Be₂He⁹⁺ as an obtuse triangle: a two-sided bound from Temple's inequality, with the next level bounded by Sturmians

An electron moves around these fixed nuclei, with positions (x, y, z) in bohr:
  1: charge 2 at (−0.125, 0.03, 0)
  2: charge 4 at (−0.007, 0.284, 0)
  3: charge 4 at (0.023, −0.287, 0)
E is the ground-state energy. In atomic units, without the constant repulsion between the nuclei, H = −∇²/2 + V, where V is the sum over the nuclei of −(charge)/(distance from the nucleus). Write Δ for ∇².
A variational calculation with many Gaussians gives E ≈ −23.631 (computed). It guides the search, but the proof does not rely on it. The task is to bound E from both sides, without a basis set. Proved bounds are rounded outwards at each step, and the window comes from the printed bounds.

Let E₁ be the next level among states that are even in z, as the lowest one is. On these states (H − E)(H − E₁) ≥ 0, as no level lies between. For a trial state with mean ⟨H⟩ < E₁ and variance σ² = ⟨H²⟩ − ⟨H⟩², that gives
  ⟨H⟩ − σ²/(E₁ − ⟨H⟩) ≤ E ≤ ⟨H⟩ (Temple's inequality).
E₁ may be replaced by a proved lower bound that is still above ⟨H⟩, but not by a variational estimate, which is too high. So first bound E₁ from below.

Let T = (k² − ∇²)/2. By the Birman–Schwinger principle, H has as many levels below −k²/2 as −kT⁻¹V has eigenvalues above k. For one nucleus of charge Z, that operator's eigenvalues are Z/n, and its eigenfunctions are the Sturmians of shell n, which are hydrogen-like orbitals that all have the exponent k. Keep the shells n ≤ N on each nucleus, and raise its other eigenvalues to Z/(N + 1). In the inner product ⟨f|T|g⟩, that gives
  −kT⁻¹V ≤ C + F,
where the number C is the sum of Z/(N + 1) over the nuclei, and F is the sum of Z(1/n − 1/(N + 1)) times the projection on each shell that is kept. F has finite rank, so its eigenvalues are those of a small matrix of the Sturmians' overlaps. These are polynomials times exponentials, such as (1 + kR) exp(−kR) for two 1s Sturmians a distance R apart. If C plus F's second largest eigenvalue on these states is at most k, then E₁ ≥ −k²/2. Each step tries one more shell on each group of nuclei, up to N = 3, and keeps the best if it gains enough. Here are the smallest such k, rounded up, as shells are added, where N is listed for the groups of nuclei {1}, {2} and {3}:
  N | size of the matrix | C | k | F's two largest eigenvalues | −k²/2, rounded down
  1, 1, 1 | 3 | 5.000 | 6.81 | 2.559, 1.807 | −23.2
  2, 1, 1 | 6 | 4.667 | 6.65 | 2.840, 1.976 | −22.2
  1, 2, 1 | 6 | 4.333 | 6.39 | 3.193, 2.056 | −20.5 (kept)
  1, 1, 2 | 6 | 4.333 | 6.48 | 3.107, 2.145 | −21.0
  2, 2, 1 | 9 | 4.000 | 6.25 | 3.499, 2.243 | −19.6
  1, 3, 1 | 12 | 4.000 | 6.29 | 3.531, 2.290 | −19.8
  1, 2, 2 | 9 | 3.667 | 6.11 | 3.669, 2.443 | −18.7 (kept)
  2, 2, 2 | 12 | 3.333 | 5.96 | 4.011, 2.622 | −17.8 (kept)
  1, 3, 2 | 15 | 3.333 | 6 | 4.011, 2.661 | −18.0
  1, 2, 3 | 15 | 3.333 | 6.02 | 3.992, 2.686 | −18.2
  3, 2, 2 | 18 | 3.167 | 5.92 | 4.181, 2.747 | −17.6
  2, 3, 2 | 18 | 3.000 | 5.86 | 4.357, 2.858 | −17.2 (kept)
  2, 2, 3 | 18 | 3.000 | 5.88 | 4.338, 2.873 | −17.3
  3, 3, 2 | 24 | 2.833 | 5.83 | 4.525, 2.989 | −17.0
  2, 3, 3 | 24 | 2.667 | 5.77 | 4.689, 3.102 | −16.7 (kept)
One more step, not shown, raises the bound by less than 5% of its distance from the computed E, so it is not kept. At k = 5.77, the condition was verified in interval arithmetic, which proves E₁ ≥ −16.7.

Terms that are alike share a coefficient, and are written as sums:
  Σ is over all the nuclei
  Σ_A is over nucleus 1
  Σ_B is over nucleus 2
  Σ_K is over the pair (1, 2), 0.28 apart
  Σ_L is over the pair (1, 3), 0.35 apart
  Σ_M is over the pair (2, 3), 0.57 apart
Inside a sum, a is the electron's distance from the first nucleus and b from the second. So |∇a| = 1 and Δa = 2/a, and c = ∇a·∇b is the cosine of the angle between the directions to the two nuclei. Also r² = x² + y² + z².

Now take ψ = P, with P a combination of Slater-like functions, so that Hψ = VP − ΔP/2. The variance is the mean square of Hψ/ψ − ⟨H⟩, the deviation of the local energy. The tables of regions show where that is large, but do not steer the search. Each round scans a fixed list of functions, with exponents and constants sized from the variational calculation, skipping any that are nearly combinations of those in use. Of the candidates that do not raise ⟨H⟩ too far, it keeps the one that gives the least σ². The others shown are sampled afterwards, favouring a low σ² or ⟨H⟩ but leaving out near-ties with the one kept. These rounds are only computed, and the last state is then treated rigorously.

Using the computed E, draw an exponent at random near 0.9√(−2E), and round it. Start with equal orbitals on all the nuclei, P = Σ(exp(−6.1a)).
Then ⟨H⟩ ≈ −23.2 and σ² ≈ 87. Temple's correction is about 87/6.5 ≈ 13.

Round 1. The variance comes from these regions:
  region | probability | share of σ² | mean deviation there
  within 0.1 of nucleus 1 | 5% | 67% | 22
  within 0.1 of nucleus 2 | 4% | 8% | 6
  within 0.1 of nucleus 3 | 3% | 13% | 11
  in between | 84% | 12% | −1.8
  over 0.5 from every nucleus | 4% | under 0.5% | −0.1
Some of the candidates have these Laplacians:
  f = Σ_A(a exp(−6.1a)), Δf = Σ_A((2/a − 24.4 + 37.21a) exp(−6.1a)).
  f = Σ_K(a exp(−6.1b)), Δf = Σ_K((2/a − 12.2a/b + 37.21a − 12.2c) exp(−6.1b)).
  f = Σ_B(a exp(−10a)), Δf = Σ_B((2/a − 40 + 100a) exp(−10a)).
  f = Σ_M((a² − b²) exp(−10a)), Δf = Σ_M((−60a + 20b²/a + 100a² − 100b² + 40bc) exp(−10a)).
  f = Σ_M(exp(−3.05a − 3.05b)/(a + b)), Δf = Σ_M((−6.1/(a(a + b)) − 6.1/(b(a + b)) + 18.605(1 + c)/(a + b) − 2/(a(a + b)²) − 2/(b(a + b)²) + 12.2(1 + c)/(a + b)² + 4(1 + c)/(a + b)³) exp(−3.05a − 3.05b)).
  f = Σ_M(exp(−3.05a − 3.05b)), Δf = Σ_M((−6.1/a − 6.1/b + 18.605(1 + c)) exp(−3.05a − 3.05b)).
With the coefficients that minimize σ² for each of the 90 candidates, the results include:
  function | its coefficient | ⟨H⟩ | σ²
  Σ_A(a exp(−6.1a)) | 3.8 | −23.303 | 9.92
  Σ_K(a exp(−6.1b)) | 2.1 | −22.856 | 70.6
  Σ_B(a exp(−10a)) | 2.5 | −23.230 | 70.8
  Σ_M((a² − b²) exp(−10a)) | 0.50 | −23.188 | 82.5
  Σ_M(exp(−3.05a − 3.05b)/(a + b)) | 3.3 | −23.291 | 28.8
  Σ_M(exp(−3.05a − 3.05b)) | 8.1 | −23.553 | 2.32
Keep Σ_M(exp(−3.05a − 3.05b)). Rounded, P = Σ(exp(−6.1a)) + 8 Σ_M(exp(−3.05a − 3.05b)).
Then ⟨H⟩ ≈ −23.55 and σ² ≈ 2.3. Temple's correction is about 2.3/6.9 ≈ 0.33.

Round 2. The variance comes from these regions:
  region | probability | share of σ² | mean deviation there
  within 0.1 of nucleus 1 | 3% | 22% | 0.3
  within 0.1 of nucleus 2 | 3% | 11% | −2.7
  within 0.1 of nucleus 3 | 3% | 2% | −0.1
  in between | 86% | 61% | within ±0.05
  over 0.5 from every nucleus | 5% | 4% | 1.3
Some of the candidates have these Laplacians:
  f = Σ_K(exp(−1.22a − 4.88b)), Δf = Σ_K((−2.44/a − 9.76/b + 1.4884(17 + 8c)) exp(−1.22a − 4.88b)).
  f = exp(−6.1√(0.1 + r²)), Δf = (37.21r²/(0.1 + r²) + 6.1r²/((0.1 + r²)√(0.1 + r²)) − 18.3/√(0.1 + r²)) exp(−6.1√(0.1 + r²)).
  f = Σ_M(exp(−6.1b)/(1 + a)), Δf = Σ_M((−12.2/(b(1 + a)) + 37.21/(1 + a) − 2/(a(1 + a)²) + 12.2c/(1 + a)² + 2/(1 + a)³) exp(−6.1b)).
  f = Σ_A(exp(−10a)), Δf = Σ_A((100 − 20/a) exp(−10a)).
  f = x exp(−10√(0.1 + r²)), Δf = (100r²x/(0.1 + r²) + 10r²x/((0.1 + r²)√(0.1 + r²)) − 50x/√(0.1 + r²)) exp(−10√(0.1 + r²)).
With the coefficients that minimize σ² for each of the 89 candidates, the results include:
  function | its coefficient | ⟨H⟩ | σ²
  Σ_K(exp(−1.22a − 4.88b)) | 0.99 | −23.592 | 1.39
  exp(−6.1√(0.1 + r²)) | −1.5 | −23.559 | 2.06
  Σ_M(exp(−6.1b)/(1 + a)) | no gain (meaning under about 1%)
  Σ_A(exp(−10a)) | −0.19 | −23.574 | 1.55
  x exp(−10√(0.1 + r²)) | −23 | −23.577 | 1.53
Keep Σ_K(exp(−1.22a − 4.88b)). Rounded, P = Σ(exp(−6.1a)) + 8 Σ_M(exp(−3.05a − 3.05b)) + Σ_K(exp(−1.22a − 4.88b)).
Then ⟨H⟩ ≈ −23.59 and σ² ≈ 1.4. Temple's correction is about 1.4/6.9 ≈ 0.20.

Round 3. The variance comes from these regions:
  region | probability | share of σ² | mean deviation there
  within 0.1 of nucleus 1 | 3% | 20% | −0.6
  within 0.1 of nucleus 2 | 4% | 11% | 0.8
  within 0.1 of nucleus 3 | 2% | 4% | −1.2
  in between | 86% | 59% | −0.1
  over 0.5 from every nucleus | 5% | 6% | 1.3
Some of the candidates have these Laplacians:
  f = Σ_K(ab exp(−5a − 5b)), Δf = Σ_K((2a/b + 2b/a − 10a(2 + c) − 10b(2 + c) + 2c + 50ab(1 + c)) exp(−5a − 5b)).
  f = Σ_L((a² − b²) exp(−10a)), Δf = Σ_L((−60a + 20b²/a + 100a² − 100b² + 40bc) exp(−10a)).
  f = Σ_M(a² exp(−6.1b)), Δf = Σ_M((6 − 12.2a²/b + 37.21a² − 24.4ac) exp(−6.1b)).
  f = Σ_L((b² − a²) exp(−10b)), Δf = Σ_L((20a²/b − 60b − 100a² + 40ac + 100b²) exp(−10b)).
With the coefficients that minimize σ² for each of the 88 candidates, the results include:
  function | its coefficient | ⟨H⟩ | σ²
  Σ_K(ab exp(−5a − 5b)) | 13 | −23.592 | 0.951
  Σ_L((a² − b²) exp(−10a)) | 0.69 | −23.596 | 1.26
  x exp(−10√(0.1 + r²)) | −24 | −23.614 | 0.691
  Σ_M(a² exp(−6.1b)) | 0.28 | −23.590 | 1.33
  Σ_L((b² − a²) exp(−10b)) | −0.39 | −23.591 | 1.35
Keep x exp(−10√(0.1 + r²)). Rounded, P = Σ(exp(−6.1a)) + 9 Σ_M(exp(−3.05a − 3.05b)) + Σ_K(exp(−1.22a − 4.88b)) − 24x exp(−10√(0.1 + r²)).
Then ⟨H⟩ ≈ −23.61 and σ² ≈ 0.70. Temple's correction is about 0.70/6.9 ≈ 0.10.

Round 4. The variance comes from these regions:
  region | probability | share of σ² | mean deviation there
  within 0.1 of nucleus 1 | 3% | 10% | −0.6
  within 0.1 of nucleus 2 | 4% | 12% | 0.2
  within 0.1 of nucleus 3 | 2% | 13% | −1.6
  in between | 86% | 51% | within ±0.05
  over 0.5 from every nucleus | 5% | 14% | 1.3
Some of the candidates have these Laplacians:
  f = Σ_L(exp(−1.22a − 4.88b)), Δf = Σ_L((−2.44/a − 9.76/b + 1.4884(17 + 8c)) exp(−1.22a − 4.88b)).
  f = Σ_M(ab exp(−3.05a − 3.05b)), Δf = Σ_M((2a/b + 2b/a − 6.1a(2 + c) − 6.1b(2 + c) + 2c + 18.605ab(1 + c)) exp(−3.05a − 3.05b)).
  f = Σ_L(exp(−3.05a − 3.05b)), Δf = Σ_L((−6.1/a − 6.1/b + 18.605(1 + c)) exp(−3.05a − 3.05b)).
  f = Σ_K(exp(−3.05a − 6.1b)), Δf = Σ_K((−6.1/a − 12.2/b + 9.3025(5 + 4c)) exp(−3.05a − 6.1b)).
  f = Σ_M((b² − a²) exp(−20b)), Δf = Σ_M((40a²/b − 120b − 400a² + 80ac + 400b²) exp(−20b)).
With the coefficients that minimize σ² for each of the 87 candidates, the results include:
  function | its coefficient | ⟨H⟩ | σ²
  Σ_M((a² − b²) exp(−10a)) | 0.13 | −23.613 | 0.674
  Σ_L(exp(−1.22a − 4.88b)) | 0.53 | −23.619 | 0.544
  Σ_M(ab exp(−3.05a − 3.05b)) | −1.9 | −23.622 | 0.587
  Σ_L(exp(−3.05a − 3.05b)) | no gain
  Σ_K(exp(−3.05a − 6.1b)) | −0.20 | −23.613 | 0.678
  Σ_M((b² − a²) exp(−20b)) | −0.050 | −23.614 | 0.677
Keep Σ_L(exp(−1.22a − 4.88b)). Rounded, P = Σ(exp(−6.1a)) + 9 Σ_M(exp(−3.05a − 3.05b)) + 1.2 Σ_K(exp(−1.22a − 4.88b)) − 25x exp(−10√(0.1 + r²)) + 0.5 Σ_L(exp(−1.22a − 4.88b)).
Then ⟨H⟩ ≈ −23.618 and σ² ≈ 0.55. Temple's correction is about 0.55/6.9 ≈ 0.080.

Round 5. The variance comes from these regions:
  region | probability | share of σ² | mean deviation there
  within 0.1 of nucleus 1 | 3% | 13% | −1.1
  within 0.1 of nucleus 2 | 3% | 14% | 0.3
  within 0.1 of nucleus 3 | 3% | 7% | −0.1
  in between | 86% | 50% | within ±0.05
  over 0.5 from every nucleus | 5% | 16% | 1.2
Some of the candidates have these Laplacians:
  f = Σ_A(a² exp(−20a)), Δf = Σ_A((6 − 120a + 400a²) exp(−20a)).
  f = Σ_L(a exp(−6.1b)), Δf = Σ_L((2/a − 12.2a/b + 37.21a − 12.2c) exp(−6.1b)).
  f = z² exp(−6.1√(0.1 + r²))/(0.1 + r²), Δf = (2/(0.1 + r²) − 42.7z²/((0.1 + r²)√(0.1 + r²)) − 14z²/(0.1 + r²)² + 37.21r²z²/(0.1 + r²)² + 30.5r²z²/((0.1 + r²)²√(0.1 + r²)) + 8r²z²/(0.1 + r²)³) exp(−6.1√(0.1 + r²)).
  f = Σ_K(exp(−3.05a − 3.05b)), Δf = Σ_K((−6.1/a − 6.1/b + 18.605(1 + c)) exp(−3.05a − 3.05b)).
  f = exp(−10√(0.2 + r²)), Δf = (100r²/(0.2 + r²) + 10r²/((0.2 + r²)√(0.2 + r²)) − 30/√(0.2 + r²)) exp(−10√(0.2 + r²)).
  f = Σ_B(a² exp(−20a)), Δf = Σ_B((6 − 120a + 400a²) exp(−20a)).
With the coefficients that minimize σ² for each of the 86 candidates, the results include:
  function | its coefficient | ⟨H⟩ | σ²
  Σ_A(a² exp(−20a)) | 9.0 | −23.619 | 0.524
  Σ_L(a exp(−6.1b)) | no gain
  z² exp(−6.1√(0.1 + r²))/(0.1 + r²) | −0.81 | −23.621 | 0.490
  Σ_K(exp(−3.05a − 3.05b)) | 0.83 | −23.622 | 0.395
  exp(−10√(0.2 + r²)) | 34 | −23.627 | 0.318
  Σ_B(a² exp(−20a)) | 14 | −23.621 | 0.473
Keep exp(−10√(0.2 + r²)). Rounded, P = Σ(exp(−6.1a)) + 6 Σ_M(exp(−3.05a − 3.05b)) + 2 Σ_K(exp(−1.22a − 4.88b)) − 23x exp(−10√(0.1 + r²)) + 1.3 Σ_L(exp(−1.22a − 4.88b)) + 34 exp(−10√(0.2 + r²)).
Then ⟨H⟩ ≈ −23.627 and σ² ≈ 0.32. Temple's correction is about 0.32/6.9 ≈ 0.046.

Round 6. The variance comes from these regions:
  region | probability | share of σ² | mean deviation there
  within 0.1 of nucleus 1 | 3% | 9% | −0.5
  within 0.1 of nucleus 2 | 3% | 29% | 0.6
  within 0.1 of nucleus 3 | 3% | 7% | 0.1
  in between | 86% | 49% | −0.03
  over 0.5 from every nucleus | 5% | 6% | 0.4
Some of the candidates have these Laplacians:
  f = Σ_M(exp(−6.1a)/(0.3 + b)), Δf = Σ_M((−12.2/(a(0.3 + b)) + 37.21/(0.3 + b) − 2/(b(0.3 + b)²) + 12.2c/(0.3 + b)² + 2/(0.3 + b)³) exp(−6.1a)).
  f = Σ_L(exp(−10a − 10b)), Δf = Σ_L((−20/a − 20/b + 200 + 200c) exp(−10a − 10b)).
  f = Σ_K(exp(−6.1a − 3.05b)), Δf = Σ_K((−12.2/a − 6.1/b + 9.3025(5 + 4c)) exp(−6.1a − 3.05b)).
  f = Σ_M(exp(−6.1a − 3.05b)), Δf = Σ_M((−12.2/a − 6.1/b + 9.3025(5 + 4c)) exp(−6.1a − 3.05b)).
  f = Σ_B(exp(−20a)), Δf = Σ_B((400 − 40/a) exp(−20a)).
With the coefficients that minimize σ² for each of the 85 candidates, the results include:
  function | its coefficient | ⟨H⟩ | σ²
  Σ_M(exp(−6.1a)/(0.3 + b)) | −0.57 | −23.6283 | 0.131
  Σ_B(a² exp(−20a)) | 16 | −23.6282 | 0.235
  Σ_L(exp(−10a − 10b)) | −0.50 | −23.6266 | 0.309
  Σ_K(exp(−6.1a − 3.05b)) | 0.34 | −23.6267 | 0.268
  Σ_K(exp(−3.05a − 3.05b)) | 0.83 | −23.6284 | 0.188
  Σ_M(exp(−6.1a − 3.05b)) | −1.8 | −23.6275 | 0.186
  Σ_B(exp(−20a)) | −0.065 | −23.6286 | 0.197
Keep Σ_M(exp(−6.1a)/(0.3 + b)). Rounded, P = Σ(exp(−6.1a)) + 5.5 Σ_M(exp(−3.05a − 3.05b)) + 3.5 Σ_K(exp(−1.22a − 4.88b)) − 20x exp(−10√(0.1 + r²)) + 1.8 Σ_L(exp(−1.22a − 4.88b)) + 42 exp(−10√(0.2 + r²)) − 0.57 Σ_M(exp(−6.1a)/(0.3 + b)).
Then ⟨H⟩ ≈ −23.629 and σ² ≈ 0.13. Temple's correction is about 0.13/6.9 ≈ 0.019.
One more round still finds a gain, but only six rounds were planned, so stop here.

For the last state kept, integration with interval arithmetic on boxes, with separate bounds at the nuclei and far away, gives −23.6302 ≤ ⟨H⟩ ≤ −23.6269 and σ² ≤ 0.135. Temple's correction is at most 0.135/6.92 ≤ 0.0196, which proves −23.6498 ≤ E ≤ −23.6269, a window of 0.023.